The Hartree–Fock weight in H₃GeCl, from energy moments

H₃GeCl has Ge–Cl in that order along the threefold axis z, and one H in the yz plane. It has Ge–H = 1.54 Å, Ge–Cl = 2.18 Å and ∠HGeCl = 108°. Ĥ is the Coulomb Hamiltonian of 6 electrons (46 more are frozen) in 9 orbitals: 12a₁² 7e⁴ of Hartree–Fock (RHF) in cc-pVDZ, and the span of their 6 most occupied MP2 natural virtuals. Its rounded integrals define a finite-basis problem, not the continuum one. Energies are in mEh, with totals counted from E(RHF) = −2536.618 Eh. The Fock levels are 12a₁ −504 (67% on Cl), 7e −441 (76% on Cl), 13a₁ 367 (63% on Ge), 8e 703, 14a₁ 820 and 9e 993. Percentages are uncertified weights of orbitals on sets of like atoms and, below, of vectors in excitations i → a of the RHF determinant (only the largest are listed).

ψ is the lowest of 1292 ¹A′ states (in Cs), with energy E₀. Bound w = |⟨Φ|ψ⟩|², for the RHF determinant Φ, from its Lanczos coefficients a_k (diagonal) and b_k, which encode its energy moments, and a sharp floor under the second level. Bounds are rounded outwards. Widths are taken from the printed bounds; other table entries, intermediate steps and diagnostics use unrounded values.

As exceptions, (V/D)², the share of the variance and the share of the slack come from the printed numbers.

The second ¹A′ level (98% 7e → 13a₁), rounded down, is β = 440. A verified Cholesky factorization of Ĥ − β plus a rank-one term proves that only ψ lies below it (this step needs the whole matrix, and is not timed below). So w is Φ's whole weight below 440. These are the heaviest excitations in ψ, each with the norm V and mean energy D of its part of ĤΦ, and the first-order weight (V/D)² (all uncertified):
excitation | coupling V | energy D | (V/D)² | weight in ψ
12a₁ 7e → 13a₁ 8e | 139 | 1607 | 0.0075 | 0.0052
7e² → 9e² | 187 | 2449 | 0.0058 | 0.0049
12a₁² → 13a₁² | 90 | 1156 | 0.0061 | 0.0044
12a₁ 7e → 8e 9e | 154 | 2134 | 0.0052 | 0.0040
7e² → 8e² | 125 | 1815 | 0.0047 | 0.0036

Their V² make up 76% of the variance, b₁² = 365.92². With a₁ = 0, Cantelli's inequality gives w ≥ 440²/(440² + 365.92²) ≈ 0.591. Next, a₂ = 2225.95, so the Ritz values are 1112.975 ∓ √(1112.975² + 365.92²) = −58.61 and 2284.56. As E₀ is below the first, averaging (Ĥ − 2284.56)² in Φ gives w ≤ (365.92² + 2284.56²)/2343.17² ≈ 0.975 (Gauss). For the other side, the pivots of the Lanczos matrix minus β start from d₁ = −440, with d₂ = 2225.95 − 440 + 365.92²/440 = 2090.3. Closing the chain with a* = β + b₂²/d₂ = 440 + 576.78²/2090.3 = 599.2 makes β an eigenvalue, with the levels −74.1, 440 and 2459.2 (Gauss–Radau) and the lowest eigenvector (1, −0.2026, 0.1736). No spectrum with these moments has less weight below β (Chebyshev–Markov–Stieltjes), so w ≥ 1/(1 + 0.2026² + 0.1736²) ≈ 0.933.

Repeating this for 7 steps (14 ms to find a_k and b_k), the lowest levels also enclose E₀ (Lehmann, Ritz). The last column uses the uncertified w = 0.97069:
k | a_k | b_k | d_k | a* | E₀ ≥ | E₀ ≤ | w ≥ | w ≤ | width/(1 − w)
1 | 0 | 366 | −440 | 136 | −304.4 | 0 | 0.591 | 1 | 14
2 | 2226 | 577 | 2090 | 599 | −74.2 | −58.6 | 0.933 | 0.975 | 1.4
3 | 3325 | 1368 | 2726 | 1126 | −63.6 | −61.1 | 0.9640 | 0.9721 | 0.28
4 | 3224 | 1237 | 2097 | 1169 | −62.18 | −61.71 | 0.9691 | 0.9711 | 0.068
5 | 4163 | 1794 | 2994 | 1515 | −61.91 | −61.80 | 0.97029 | 0.97080 | 0.017
6 | 3956 | 1596 | 2441 | 1484 | −61.851 | −61.824 | 0.97057 | 0.97072 | 0.0051
7 | 4201 | 1385 | 2717 | 1146 | −61.8347 | −61.8299 | 0.970665 | 0.970696 | 0.0011

At k = 3, 83% of the slack is in the lower bound, whose spectrum puts 0.010 at 440. The true second level has no weight, and the heaviest excited levels have 0.0055 at 1807 (55% 7e² → 8e²), 0.0050 at 2113 (40% 12a₁ 7e → 8e 9e) and 0.0083 at 2456 (66% 7e² → 9e²), uncertified. Lowering β to 189 or 39 would leave w ≥ 0.946 or 0.850. Knowing E₀ = −61.83 would give Eckart's w ≥ 440/501.83 ≈ 0.876, and Gordon's w ≤ 1/(1 + (61.83/365.92)²) ≈ 0.973, and then [0.9660, 0.9711] at k = 2, [0.96982, 0.97075] at k = 3 and [0.97053, 0.97071] at k = 4.

Varying Ge–Cl, with new orbitals each time:
Ge–Cl | b₁ | a₂ | b₂ | β | w ≥ (Cantelli) | w at k = 2 | w later | heaviest excitation
1.90 Å | 253 | 1856 | 460 | 580 | 0.840 | [0.968, 0.983] | [0.9777, 0.9804] at k = 3 | 0.29% 7e² → 8e²
2.18 Å | 366 | 2226 | 577 | 440 | 0.591 | [0.933, 0.975] | [0.9691, 0.9711] at k = 4 | 0.52% 12a₁ 7e → 13a₁ 8e
2.60 Å | 432 | 2257 | 651 | 236 | 0.230 | [0.828, 0.967] | [0.9523, 0.9571] at k = 5 | 1.1% 12a₁² → 13a₁²
2.90 Å | 433 | 2257 | 680 | 140 | 0.094 | [0.711, 0.967] | [0.9464, 0.9488] at k = 7 | 1.9% 12a₁² → 13a₁²
3.50 Å | 429 | 2285 | 705 | 16 | 0.001 | [0.321, 0.969] | [0.9149, 0.9167] at k = 12 | 4.6% 12a₁² → 13a₁²

So w falls at each step from 1.90 Å to 3.50 Å.